H₂⁺ in a hard spheroid

Let r₁ and r₂ be the distances from z = −2 and z = 2 on the axis. An electron is kept to r₁ + r₂ < 12, with ψ = 0 on the boundary and H = −½∇² − 1/r₁ − 1/r₂, in atomic units. Enclose E, the lowest level with L_z = 1, in the 3D continuum.

Bounds are rounded outwards (lower ones down, upper ones up), as are the least and greatest ratios before they are added. Gaps come from the printed numbers.

Removing the wall and merging the charges gives E ≥ −1/2.

With ξ, η = (r₁ ± r₂)/4 and ψ = (x + iy) f(ξ)g(η), 2r₁r₂(H − ε)ψ/ψ = α(ξ) + β(η), where
  αf = (1 − ξ²)f″ − 4ξf′ − (8εξ² + 8ξ)f,
  βg = (η² − 1)g″ + 4ηg′ + 8εη²g.
For positive f and g that vanish at the wall, min α + min β ≥ 0 proves E ≥ ε, and max α + max β ≤ 0 proves E ≤ ε, since (H − ε)ψ/ψ then has one sign (Barta). Put ξ = 1 + 2t in f and η = 1 − 2t in g, with derivatives in t from now on. When a quotient's numerator and denominator are expanded in t^j(1 − t)^(n − j), it is a weighted mean of the ratios of their coefficients.

At ε = −0.35:
  αf = −(t + t²)f″ − (2 + 4t)f′ − (5.2 + 4.8t − 11.2t²)f, and a finite α needs f″(1) = −3f′(1),
  f = (1 − t)(28 − 58t + 55t² − 26t³ + 5t⁴) = 28 − 86t + 113t² − 81t³ + 31t⁴ − 5t⁵,
  α = (26.4 + 5.2t − 14t² − 260.4t³ + 514.8t⁴ − 315.2t⁵ + 56t⁶)/(28 − 58t + 55t² − 26t³ + 5t⁴),
  with ratios 26.4/28 ≈ 0.943, 163.6/110 ≈ 1.487, 408/185 ≈ 2.205, 263.6/174 ≈ 1.515, 97.6/97 ≈ 1.006, 61.6/30 ≈ 2.053, 12.8/4 ≈ 3.200.
  βg = −(t − t²)g″ − (2 − 4t)g′ − (2.8 − 11.2t + 11.2t²)g,
  g = 2 − 2t + 3t² − 2t³ + t⁴,
  β = (−1.6 + 2t + 0.8t² + 5.6t³ − 30.8t⁴ + 33.6t⁵ − 11.2t⁶)/(2 − 2t + 3t² − 2t³ + t⁴),
  with ratios −1.6/2 ≈ −0.800, −7.6/10 ≈ −0.760, −13.2/23 ≈ −0.574, −3.2/30 ≈ −0.107, −13.2/23 ≈ −0.574, −7.6/10 ≈ −0.760, −1.6/2 ≈ −0.800.
Since 0.94 − 0.80 > 0, E ≥ −0.35.

At ε = −0.26:
  αf = −(t + t²)f″ − (2 + 4t)f′ − (5.92 + 7.68t − 8.32t²)f,
  f = (1 − t)(11 − 19t + 15t² − 6t³ + t⁴) = 11 − 30t + 34t² − 21t³ + 7t⁴ − t⁵,
  α = (−5.12 + 4t + 36.64t² − 111.76t³ + 124.96t⁴ − 57.6t⁵ + 8.32t⁶)/(11 − 19t + 15t² − 6t³ + t⁴),
  with ratios −5.12/11 ≈ −0.465, −26.72/47 ≈ −0.569, −20.16/85 ≈ −0.237, −27.6/84 ≈ −0.329, −27.28/48 ≈ −0.568, −7.12/15 ≈ −0.475, −0.56/2 ≈ −0.280.
  βg = −(t − t²)g″ − (2 − 4t)g′ − (2.08 − 8.32t + 8.32t²)g,
  g = 1 − t + t²,
  β = (−0.08 + 0.4t − 8.72t² + 16.64t³ − 8.32t⁴)/(1 − t + t²),
  with ratios −0.08/1 ≈ −0.080, 0.08/3 ≈ 0.027, −8/4 ≈ −2.000, 0.08/3 ≈ 0.027, −0.08/1 ≈ −0.080.
Since −0.23 + 0.03 < 0, E ≤ −0.26.

Polynomials fitted to flatten α and β do better, and are checked exactly. Numerical solutions guide the fits and each ε. The ranges are taken at ε ≈ E, and gaps are relative to the free level's binding 1/8 for charge 1. Degrees 2 and 3 gave no enclosure.
degree | range of α | range of β | lower | upper | relative gap | seconds
4 | 1.1 | 0.0035 | −0.40 | −0.28 | 0.96 | 0.2
6 | 0.0095 | 3.9e-5 | −0.30540 | −0.30483 | 0.0046 | 0.2
8 | 0.0023 | 2.7e-7 | −0.30524 | −0.30510 | 0.0011 | 0.2
11 | 1.6e-5 | 1.3e-9 | −0.30517273 | −0.30517185 | 7.0e-6 | 0.2
15 | 1.6e-8 | 1.3e-14 | −0.30517229742 | −0.30517229656 | 6.9e-9 | 0.3
α and β approach the separation constants 0.5174 and −0.5174 (uncertified).

Varying the wall's ξ:
wall's ξ | lower | upper
2.4 | −0.20240 | −0.20239
3 | −0.30518 | −0.30517
3.8 | −0.34141 | −0.34140
4.6 | −0.34909 | −0.34908